Order of two Bloch levels at X in a rectangular lattice with plane group pm

A particle in the infinite continuum has H = −∇² + V, with

V = 0.1 C₁ − 0.1 C₂ − 0.1 C₃
C₁ = cos y
C₂ = sin y
C₃ = cos x sin y

The coordinates are the phases bᵢ·r of the cell's reciprocal basis, so ∇² = ∂x² + 0.75∂y², with energies in units of ħ²b₁²/2m. Reciprocal vectors G = (h, j) have integer entries, and |G|² = h² + 0.75j².

At Bloch vector k = (1/2, 0), sector A is even under (x, y) → (−x, y). Sector B is odd under (−x, y). Bound their lowest levels, E_A and E_B, and Δ = E_B − E_A.

Bounds are rounded outwards (lower ones down, upper ones up). Percentages, and bounds on Δ for this V, come from the printed numbers.

Term by term V ≥ −(0.1×1 + 0.1×1 + 0.1×1) = −0.3, and subdividing the cell proves V ≥ v = −0.224.

Sector A has symmetrized waves of kinetic energy 0.25, 1, 1, …, of which eight are needed.

function | kinetic energy t | mean square
f₁ = cos(x/2) | 0.25 | 1/2
f₂ = cos(x/2) cos y | 1 | 1/4
f₃ = cos(x/2) sin y | 1 | 1/4
f₄ = cos(3x/2) | 2.25 | 1/2
f₅ = cos(3x/2) sin y | 3 | 1/4
f₆ = cos(x/2) cos 2y | 3.25 | 1/4
f₇ = cos(x/2) sin 2y | 3.25 | 1/4
f₈ = cos(3x/2) cos 2y | 5.25 | 1/4

C₁f₁ = f₂
C₂f₁ = f₃
C₃f₁ = (1/2) f₃ + (1/2) f₅
Vf₁ = 0.1 f₂ − 0.15 f₃ − 0.05 f₅
C₁f₃ = (1/2) f₇
C₂f₃ = (1/2) f₁ − (1/2) f₆
C₃f₃ = (1/4) f₁ + (1/4) f₄ − (1/4) f₆ − (1/4) f₈
Vf₃ = −0.075 f₁ − 0.025 f₄ + 0.075 f₆ + 0.05 f₇ + 0.025 f₈

So f₁ has energy θ = 0.25, and squared couplings (after normalization) w₂ = 0.1²/2 = 0.005, w₃ = 0.15²/2 = 0.01125 and w₅ = 0.05²/2 = 0.00125. Orthogonal to f₁ and f₃, H ≥ t + v ≥ 1 − 0.224 = 0.776. So E = 0.2258 is a lower bound if the Schur complement of H − E on f₁ and f₃ is nonnegative. Each other function lowers that by at most the product of its couplings over t + v − E, which leaves 1/2 × [[a, b], [b, c]], with
a = 0.0242 − 0.005/0.5502 − 0.00125/2.5502 ≥ 0.01462
c = 0.3871 − 0.000625/1.8002 − 0.0040625/2.8002 − 0.0003125/4.8002 ≥ 0.38523
b = −0.075
As a > 0 and ac ≥ b², E_A ≥ 0.2258. From above, f₁ + u f₃ has energy (0.25 − 0.15 u + 0.5 u²)/(1 + 0.5 u²), and u = 0.2 gives E_A ≤ 0.2353.

Sector B starts at t = 0.25, 1, 1, …, of which seven are needed.

function | t | mean square
g₁ = sin(x/2) | 0.25 | 1/2
g₂ = sin(x/2) sin y | 1 | 1/4
g₃ = sin(x/2) cos y | 1 | 1/4
g₄ = sin(3x/2) sin y | 3 | 1/4
g₅ = sin(x/2) sin 2y | 3.25 | 1/4
g₆ = sin(x/2) cos 2y | 3.25 | 1/4
g₇ = sin(3x/2) sin 2y | 5.25 | 1/4

C₁g₁ = g₃
C₂g₁ = g₂
C₃g₁ = −(1/2) g₂ + (1/2) g₄
Vg₁ = −0.05 g₂ + 0.1 g₃ − 0.05 g₄
C₁g₃ = (1/2) g₁ + (1/2) g₆
C₂g₃ = (1/2) g₅
C₃g₃ = −(1/4) g₅ + (1/4) g₇
Vg₃ = 0.05 g₁ − 0.025 g₅ + 0.05 g₆ − 0.025 g₇

Here θ = 0.25, and w₂ = 0.05²/2 = 0.00125, w₃ = 0.1²/2 = 0.005 and w₄ = 0.05²/2 = 0.00125. Keeping g₁ and g₃, with E = 0.2405 below 1 − 0.224:
a = 0.0095 − 0.00125/0.5355 − 0.00125/2.5355 ≥ 0.00667
c = 0.37975 − 0.0015625/2.7855 − 0.0003125/4.7855 ≥ 0.37912
b = 0.05
As a > 0 and ac ≥ b², E_B ≥ 0.2405. From above, g₁ + u g₃ has energy (0.25 + 0.1 u + 0.5 u²)/(1 + 0.5 u²), and u = −0.13 gives E_B ≤ 0.2434.

So far 0.0052 ≤ Δ ≤ 0.0176, which already puts A lower. Now let P project on a sector's n functions of least kinetic energy, listed above or not. Ritz's upper bound ignores the rest. Schur's lower bound keeps the couplings to them, but lowers V to −0.224 among them. Aronszajn's lowers W = V + 0.224 ≥ 0 to WP(PWP)⁻¹PW, and also bounds the second level, which Temple's inequality needs.

sector | n | Ritz (upper) | Schur | Aronszajn | Temple | (upper − best lower)/splitting | time
A | 1 | 0.250 | 0.220 | 0.223 | 0.216 | 209% | 3 ms
A | 3 | 0.22893 | 0.22835 | 0.22835 | 0.22700 | 4.5% | 3 ms
A | 8 | 0.2283975 | 0.2283922 | 0.2283922 | 0.2283645 | 0.041% | 3 ms
A | 19 | 0.22839244 | 0.22839243 | 0.22839243 | 0.22839243 | 7.8×10⁻⁵% | 3 ms
B | 1 | 0.250 | 0.237 | 0.238 | 0.235 | 93% | 3 ms
B | 3 | 0.24176 | 0.24125 | 0.24125 | 0.24006 | 4.0% | 3 ms
B | 8 | 0.2412954 | 0.2412927 | 0.2412927 | 0.2412790 | 0.021% | 3 ms
B | 19 | 0.24129288 | 0.24129287 | 0.24129287 | 0.24129287 | 7.8×10⁻⁵% | 3 ms

Hence 0.01290043 ≤ Δ ≤ 0.01290045, and A is lower. Among all the levels at this k (uncertified), E_A is band 1 and E_B is band 2.

First-order perturbation theory gives Δ = 0, missing the splitting. Second order gives 0.25 − 0.01625/0.75 − 0.00125/2.75 ≈ 0.227879 for A, which is provably too low, by about 4.0% of |Δ|. For B it gives 0.25 − 0.00625/0.75 − 0.00125/2.75 ≈ 0.241212, which is provably too low, by about 0.63% of |Δ|.

With λV in place of V, the two unrounded second-order sums predict Δ ≈ 0.01333 λ².

λ | predicted | certified Δ
−1 | 0.0133 | [0.0129, 0.0130]
0.25 | 0.000833 | [0.000831, 0.000832]
0.5 | 0.00333 | [0.00330, 0.00331]
1 | 0.0133 | [0.0129, 0.0130]
2 | 0.0533 | [0.0473, 0.0474]
4 | 0.213 | [0.149, 0.150]